Weighted clusters for the spin-1/2 XXZ model on a partly bond-decorated triakis triangular lattice, J = (1, 0.4), Δ = 2

Spins 1/2 sit on the infinite triakis triangular lattice with an extra site on each bond of one kind. Its 2D cell has six sites (A, B1, B2, C1 to C3), and C1(0,1) is C1 shifted by (0,1) cells. Each cell's twelve bonds form two symmetry classes:
class 1, J₁ = 1: A–C1, A–C1(0,1), A–C2, A–C2(−1,1), A–C3, A–C3(−1,0) (making a connected net)
class 2, J₂ = 0.4: A–B1, A–B1(−1,0), A–B1(0,−1), A–B2, A–B2(1,0), A–B2(0,1) (original bonds, making a connected net)
H = Σ J (SˣᵢSˣⱼ + SʸᵢSʸⱼ + Δ SᶻᵢSᶻⱼ) counts each bond once, with Δ = 2 and ħ = 1. Bound the ground-state energy per site, e.

Bounds are rounded outwards (lower ones down, upper ones up). Gaps and percentages come from the printed numbers.

Let t₁, t₂ be the means of ⟨SˣSˣ + SʸSʸ⟩ over each class and z₁, z₂ those of ⟨SᶻSᶻ⟩ over each class. Then e = t₁ + 0.4 t₂ + 2z₁ + 0.8 z₂. One bond splits by its total Sᶻ, with levels −1, 0, 0.5 in class 1; −0.4, 0, 0.2 in class 2. Term by term, e ≥ −1 − 0.4 = −1.4000.

Any state bounds e from above. These repeat a unit along the given cell vectors, perhaps with commuting or disjoint gates on top, so that interval arithmetic can evaluate them on the infinite lattice.
optimized unit | repeated by | e ≤
six unentangled spins | (1,0) (0,1) | −0.7 + 10⁻⁶
six spins with 12 commuting gates exp(−iθSᶻSᶻ), one a bond, in local axes | (1,0) (0,1) | −0.7333
one 16-site and two 1-site clusters | (1,1) (1,−2) | −0.7217
one 16-site and two 1-site clusters joined by three 4-site gates | (1,0) (1,−3) | −0.7311

For Anderson's cluster bound, spread one cell's total couplings, 6 for t₁, 2.4 for t₂, 12 for z₁ and 4.8 for z₂, over the matching terms in a cluster, to make an operator W. Averaged over its symmetry copies, ⟨W⟩ = 6e in the ground state, so e ≥ λ/6 for its lowest eigenvalue λ. The weights can be tuned, and other terms added with weights that cancel over equivalent places, since neither changes that average. These are six of 50 clusters tried with tuned weights, each the best trade-off of bound and simplicity in its size range, except V, picked as a weaker contrast:
I, A with five of its twelve neighbours: A, C1, C2, C3(−1,0), B1(−1,0), B2(1,0)
II, a class-1 bond with six of its twelve neighbours: A, C1, B2, B1(0,−1), C2, C3(−1,0), C3, C2(−1,1)
III, a class-1 bond with eight of its twelve neighbours: A, C1, A(0,−1), C1(0,1), B2, B1(0,−1), C2, C3(−1,0), C3, C2(−1,1)
IV, a class-1 bond with ten of its twelve neighbours: A, C1, A(0,−1), C1(0,1), B2, B1(0,−1), C2, C3(−1,0), C3, C2(−1,1), B1, B2(0,1)
V, a class-1 hexagon with six of its 25 neighbours: A, C1, A(0,−1), C2(−1,0), A(−1,0), C3(−1,0), B1(−1,0), B1(0,−1), B1(−1,−1), B1, B1(−2,0), B1(0,−2)
VI, a class-1 bond with ten of its twelve neighbours and one further site: A, C1, A(0,−1), C1(0,1), B2, B1(0,−1), B1, B2(0,1), A(0,1), C2, C3(−1,0), C3, C2(−1,1)

The table has certified lower bounds on e, with the number of free weights in brackets. The gap is from a row's best bound to the best trial state's energy, relative to that energy's magnitude, 0.7333.
cluster | sites | bonds by class | equal weights | tuned weights | added pair terms | added four-site terms | gap | seconds
I | 6 | 3+2 | −0.7878 | −0.7878 (2) | none free | none free | 7.4% | 0.2
II | 8 | 5+2 | −0.7558 | −0.7558 (4) | −0.7558 (14) | −0.7558 (99) | 3.1% | 0.6
III | 10 | 7+4 | −0.7648 | −0.7447 (10) | −0.7445 (28) | not run | 1.5% | 0.7
IV | 12 | 7+6 | −0.7588 | −0.7374 (12) | −0.7371 (44) | not run | 0.52% | 2
V | 12 | 6+9 | −0.7950 | −0.7948 (2) | −0.7947 (4) | not run | 8.4% | 1
VI | 13 | 8+8 | −0.7722 | −0.7370 (6) | −0.7366 (18) | not run | 0.45% | 3
On VI, tuned weights close 90% of the gap from −0.7722 and added pair terms 1.0%. The 10 sites of III beat the 12 of V by 0.0502.

Number the sites of IV from 1 to 12. Each row's terms share its weight evenly.
for | terms | equal weight | mean in a ground state of that W | tuned weight
t₁ | 1–2 | 6/7 | −0.059 | 0.66
t₁ | 1–4 | 6/7 | −0.070 | 1.02
t₁ | 1–7, 1–8 | 12/7 | −0.070 | 2.03
t₁ | 1–9, 1–10 | 12/7 | −0.070 | 2.03
t₁ | 2–3 | 6/7 | −0.225 | 0.26
t₂ | 1–5, 1–6 | 0.8 | −0.032 | 0.95
t₂ | 1–11, 1–12 | 0.8 | −0.030 | 1.21
t₂ | 3–5, 3–6 | 0.8 | −0.107 | 0.24
z₁ | 1–2 | 12/7 | −0.211 | 7.8
z₁ | 1–4 | 12/7 | −0.236 | 0.45
z₁ | 1–7, 1–8 | 24/7 | −0.236 | 0.91
z₁ | 1–9, 1–10 | 24/7 | −0.236 | 0.9
z₁ | 2–3 | 12/7 | −0.236 | 1.94
z₂ | 1–5, 1–6 | 1.6 | −0.229 | 5.85
z₂ | 1–11, 1–12 | 1.6 | −0.234 | 0.9
z₂ | 3–5, 3–6 | 1.6 | −0.216 | −1.95
Equal weights let t₁ be −0.225 on 2–3 but −0.059 on the equivalent 1–2. Tuning gives these two terms the weights 0.26 and 0.66, and both means become −0.060 in a mixture of the tuned W's lowest states. For total Sᶻ = 3, 4, 5, 6, W's lowest levels are −4.3406, −4.4241, −4.4242, 4.2000, and no other sector goes below the least of them. With these rounded weights, interval Cholesky factorization proves W ≥ −4.4243, so e ≥ −0.7374.

That optimum still tells apart operators that the lattice makes equivalent. Added terms equalize the set below, the best of up to four tried, using three of the 32 further free weights.
added terms | mean beforehand | weight
Sᶻ₂Sᶻ₅, Sᶻ₂Sᶻ₆ | 0.245 | −4.46
Sᶻ₄Sᶻ₁₁, Sᶻ₄Sᶻ₁₂ | 0.246 | 1.11
Sᶻ₅Sᶻ₈, Sᶻ₆Sᶻ₇ | 0.245 | 2.13
Sᶻ₉Sᶻ₁₁, Sᶻ₁₀Sᶻ₁₂ | 0.246 | 1.22
The 16 earlier weights are now 1.15, 0.87, 1.75, 1.86, 0.37, 1.15, 1.04, 0.21, 3.8, 1.58, 3.07, 2.09, 1.46, 2.9, 3.38, −1.48. With this rounding, W ≥ −4.4227, so e ≥ −0.7372, a gain of 0.0002. The table's −0.7371 comes from a separate certificate, with all 44 free weights tuned to seven decimals.

The best lower bound is the table's entry for VI with added pair terms, whose certificate isn't printed. So −0.7366 ≤ e ≤ −0.7333, which is 0.0333 to 0.0366 below the unentangled state's −0.7. Quantum Monte Carlo on 864 sites at temperature 1/40 gives an uncertified −0.7339 ± 0.0001.
uncertified mean | optimum of cluster VI | best trial state | difference × coefficient in e
t₁ | −0.0586 | −0.0561 | 0.0025
t₂ | −0.0353 | −0.0217 | 0.0054
z₁ | −0.2371 | −0.2388 | −0.0034
z₂ | −0.2369 | −0.2386 | −0.0014
The last column adds up to 0.0031, which differs from cluster VI's gap of 0.0033 owing to rounding.

Retuning cluster IV, without added terms, at other values of Δ gives these bounds, beside its uncertified means:
Δ | e ≥ | t₁ | t₂ | z₁ | z₂
0.5 | −0.4034 | −0.28 | −0.26 | −0.03 | −0.02
1 | −0.4240 | −0.21 | −0.18 | −0.11 | −0.09
1.5 | −0.5748 | −0.08 | −0.05 | −0.23 | −0.23
2.5 | −0.9049 | −0.05 | −0.03 | −0.24 | −0.24
3 | −1.0749 | −0.04 | −0.02 | −0.24 | −0.24
4 | −1.4186 | −0.03 | −0.02 | −0.25 | −0.25
Used as a trial state at another Δ, the original ground state has energy e + (z₁ + 0.4 z₂)(Δ − 2), which can't be below that row's bound. Since e ≤ −0.7333, Δ = 3 gives z₁ + 0.4 z₂ ≥ (−1.0749 + 0.7333)/1 ≥ −0.342 and Δ = 1.5 gives z₁ + 0.4 z₂ ≤ (−0.5748 + 0.7333)/(−0.5) ≤ −0.317.